Anticommutation bounds for Ising bonds with mixed axes on an 11-site fragment of the face-centred cubic lattice

With Pauli matrices X, Y, Z on 11 sites, H is the sum of
XᵢXⱼ on i–j = 1–3, 1–6, 1–9, 2–4, 2–7, 3–6, 4–9, 5–8, 7–10, 9–11, 10–11
3ZᵢZⱼ on i–j = 1–4, 1–7, 2–5, 2–8, 2–10, 3–9, 4–7, 4–10, 5–10, 6–9, 7–9, 7–11, 8–10
Bound its lowest eigenvalue E₀.

Bounds, including those on the stars' eigenvalues, are rounded outwards (lower ones down, upper ones up). Percentages come from the printed bounds.

The 24 terms alone give E₀ ≥ −11×1 − 13×3 = −50. If strings P anticommute in pairs, (Σ cP)² = Σ c². Split H into such groups, and add up their minima:
  X₁X₃ + 3Z₃Z₉ ≥ −√10
  X₁X₆ + 3Z₁Z₄ ≥ −√10
  X₁X₉ + 3Z₁Z₇ ≥ −√10
  X₂X₄ + 3Z₂Z₈ ≥ −√10
  X₂X₇ + 3Z₂Z₁₀ ≥ −√10
  X₃X₆ + 3Z₆Z₉ ≥ −√10
  X₄X₉ + 3Z₄Z₇ ≥ −√10
  X₅X₈ + 3Z₂Z₅ ≥ −√10
  X₇X₁₀ + 3Z₅Z₁₀ ≥ −√10
  X₉X₁₁ + 3Z₇Z₁₁ ≥ −√10
  X₁₀X₁₁ + 3Z₄Z₁₀ ≥ −√10
  3Z₇Z₉ ≥ −3
  3Z₈Z₁₀ ≥ −3
So E₀ ≥ −11×√10 − 2×3 ≥ −40.786.

Halving some terms between two groups does better:
  X₁X₃ + 3Z₃Z₉ ≥ −√10
  X₁X₆ + 3Z₁Z₄ ≥ −√10
  X₁X₉ + 3Z₁Z₇ ≥ −√10
  X₂X₄ + 3Z₂Z₅ ≥ −√10
  0.5X₂X₇ + 3Z₂Z₈ ≥ −√9.25
  0.5X₂X₇ + 3Z₂Z₁₀ ≥ −√9.25
  X₃X₆ + 3Z₆Z₉ ≥ −√10
  X₄X₉ + 3Z₇Z₉ ≥ −√10
  X₅X₈ + 3Z₈Z₁₀ ≥ −√10
  0.5X₇X₁₀ + 3Z₄Z₇ ≥ −√9.25
  0.5X₇X₁₀ + 3Z₅Z₁₀ ≥ −√9.25
  X₉X₁₁ + 3Z₇Z₁₁ ≥ −√10
  X₁₀X₁₁ + 3Z₄Z₁₀ ≥ −√10
So E₀ ≥ −9×√10 − 4×√9.25 ≥ −40.627.

Or split H into stars, each with half of each of one site's bonds. Their lowest eigenvalues are at least −3.355 for {1}, −4.61 for {2,4}, −1.803 for {3,6,11}, −3.042 for {5,8}, −6.083 for {7,10} and −4.744 for {9}, so E₀ ≥ −40.978.

From above, take a stabilizer state with Z₁Z₄ = Z₂Z₅ = Z₂Z₈ = Z₃Z₉ = Z₄Z₇ = Z₄Z₁₀ = Z₅Z₁₀ = Z₆Z₉ = Z₇Z₉ = Z₇Z₁₁ = −1. Then Z₈Z₁₀ = Z₂Z₅·Z₂Z₈·Z₅Z₁₀ = −1, Z₁Z₇ = Z₁Z₄·Z₄Z₇ = +1 (frustrated) and Z₂Z₁₀ = Z₂Z₅·Z₅Z₁₀ = +1 (frustrated). The other 11 terms average 0, as each anticommutes with one of these (X₁X₃ with Z₁Z₄, X₁X₆ with Z₁Z₄, X₁X₉ with Z₁Z₄, X₂X₄ with Z₁Z₄, X₂X₇ with Z₂Z₅, X₃X₆ with Z₃Z₉, X₄X₉ with Z₁Z₄, X₅X₈ with Z₂Z₅, …). So E₀ ≤ −11×3 + 2×3 = −27.

A Lanczos vector on 2048 states certifies E₀ ≤ −27.70700. Relative to that upper bound, the groups are 47% off, the stars 48% and the stabilizer state 2.6%. A moment bound minimizes ⟨H⟩ requiring only ⟨O†O⟩ ≥ 0, for O in the span of 1 and:
  the 33 single Paulis (98 moments after symmetry): E₀ ≥ −38.001, 37% off
  the 24 terms, knowing only which anticommute (Lovász): E₀ ≥ −40.522, 46% off
  the terms, with their true products (167 moments): E₀ ≥ −28.822, 4.0% off
  + all strings on a site or bond (1715 moments, 3 s): E₀ ≥ −27.940, 0.84% off
  + products of touching terms (2108 moments, 5 s): E₀ ≥ −27.723, 0.058% off
  + products of any two terms (4920 moments, 66 s): E₀ ≥ −27.7077, 0.0025% off

Uncertified means of each type of term:
term | Lovász | last relaxation | a ground state
XX | −0.271 | −0.123 | −0.122
ZZ | −0.962 | −0.676 | −0.676